4-state Potts model on the double hcp lattice, with J₁, J₁′ and J₁″

The infinite double hcp lattice has sites (0,0,0), (0,0,2) of type A and (0,1,−1), (1,0,1) of type B, repeated with periods (1,1,0), (−1,2,0) and (0,0,4), with metric R² = x² + xy + y² + 2z². Each site has one of 4 colours s, and H = Σ J δ(sᵢ, sⱼ), counting each pair once, with couplings labelled by symmetry class.

class | R² | example | pairs per site
1 | 3 | (0,0,0) to (1,0,1), A–B | 3
1′ | 3 | (0,0,0) to (1,1,0), A–A | 3/2
1″ | 3 | (1,0,1) to (0,2,1), B–B | 3/2

Bound the ground-state energy per site, E₀, for (J₁, J₁′, J₁″) = (−3, 3, 2) and (−3, 1, 1).

With spatial averages P = ⟨δ(sᵢ, sⱼ)⟩, the energy per site is E = 3J₁P₁ + (3/2)J₁′P₁′ + (3/2)J₁″P₁″. An inequality that holds in every state of a small cluster can be averaged over all the cluster's symmetry images. That makes it a linear constraint on these moments in any configuration, periodic or not. Below, a, b, c, … are the values on a cluster's sites, in order, and brackets give the classes of their pairs. Each step adds a constraint that the last optimum violates, and minimizes E again. The steps were picked from a wider search, with the final certificate known.

For (−3, 3, 2), E = −9P₁ + (9/2)P₁′ + 3P₁″. Term by term, E ≥ −9 at the moments (P₁, P₁′, P₁″) = (1, 0, 0).
On the equilateral triangle a (0,0,0), b (1,1,0), c (1,0,1) [ac, bc in class 1; ab in 1′], weights 1, 1, −1 give ⟨Σ N²⟩ = 3 − 4P₁ + 2P₁′ ≥ 1, or L₁ = 1 − 2P₁ + P₁′ ≥ 0. Here N is the total weight of the sites of one colour, and 4 integers with a given sum have the least Σ N² when as equal as possible. It was −1 at the last optimum; now linear programming gives E ≥ −9/2 at (1, 1, 0).
On the equilateral triangle a (0,0,0), b (0,−1,1), c (1,0,1) [ab, ac in 1; bc in 1″], weights −1, 1, 1 give ⟨Σ N²⟩ = 3 − 4P₁ + 2P₁″ ≥ 1, or L₂ = 1 − 2P₁ + P₁″ ≥ 0. It was −1, but (1/2, 0, 0) still reaches −9/2.
On the regular tetrahedron a (2,−1,0), b (0,0,0), c (1,1,0), d (1,0,1) [ad, bd, cd in 1; ab, ac, bc in 1′], weights 1, 1, 1, −1 give ⟨Σ N²⟩ = 4 − 6P₁ + 6P₁′ ≥ 1+1, or L₃ = 1 − 3P₁ + 3P₁′ ≥ 0. It was −1/2; now E ≥ −15/4 at (1/2, 1/6, 0).
On the regular tetrahedron a (0,0,0), b (0,−1,1), c (1,0,1), d (−1,1,1) [ab, ac, ad in 1; bc, bd, cd in 1″], weights −1, 1, 1, 1 give ⟨Σ N²⟩ = 4 − 6P₁ + 6P₁″ ≥ 1+1, or L₄ = 1 − 3P₁ + 3P₁″ ≥ 0. It was −1/2; now E ≥ −7/2 at (2/3, 1/3, 1/3).
The certificate is E + 7/2 = (3/2)L₂ + (3/2)L₃ + (1/2)L₄, in which no term is negative. From above, a search of periodic cells suggests colour 1 where x + y + z ≡ 0 mod 2; otherwise colour 2 (8-site cell). Per cell 16 of 24, 4 of 12 and 4 of 12 pairs are alike, which matches the optimum, so E₀ = −7/2.
Relative to the ordering energy (a uniformly random configuration’s energy minus this one’s), −3/8 + 7/2 = 25/8, the gap went 176%, 32%, 32%, 8.0%, 0, and dropping one constraint reopens it to 16% (L₃) or 8.0% (L₄). Dropping just L₂ costs nothing. For general couplings the multipliers are (−6J₁ − 3J₁′ − 3J₁″)/2 on L₂, J₁′/2 on L₃ and (2J₁ + J₁′ + 2J₁″)/2 on L₄. Varying J₁″ alone, the proof holds for 3/2 ≤ J₁″ ≤ 3.

For (−3, 1, 1), E = −9P₁ + (3/2)P₁′ + (3/2)P₁″. With L₁ to L₄, E ≥ −6 at (1, 1, 1).
The certificate is E + 6 = (3/2)L₁ + (3/2)L₂ + 3(1 − P₁). Take colour 1 everywhere. Per cell 12 of 12, 6 of 6 and 6 of 6 pairs are alike, which matches the optimum, so E₀ = −6.
Relative to the ordering energy, −3/2 + 6 = 9/2, dropping one constraint reopens the gap to 11% (L₁) or 11% (L₂). For general couplings the multipliers are 3J₁′/2 on L₁, 3J₁″/2 on L₂ and −3J₁ − 3J₁′ − 3J₁″ on (1 − P₁). Varying J₁′ alone, the proof holds for 0 ≤ J₁′ ≤ 2. Above 2 the structure is beaten by colour 1 where x + y + z ≡ 0 mod 2; otherwise colour 2 (8-site cell), with moments (2/3, 1/3, 1/3).

The searches whose results were kept took under 0.01 s, with candidate clusters and inequalities already listed.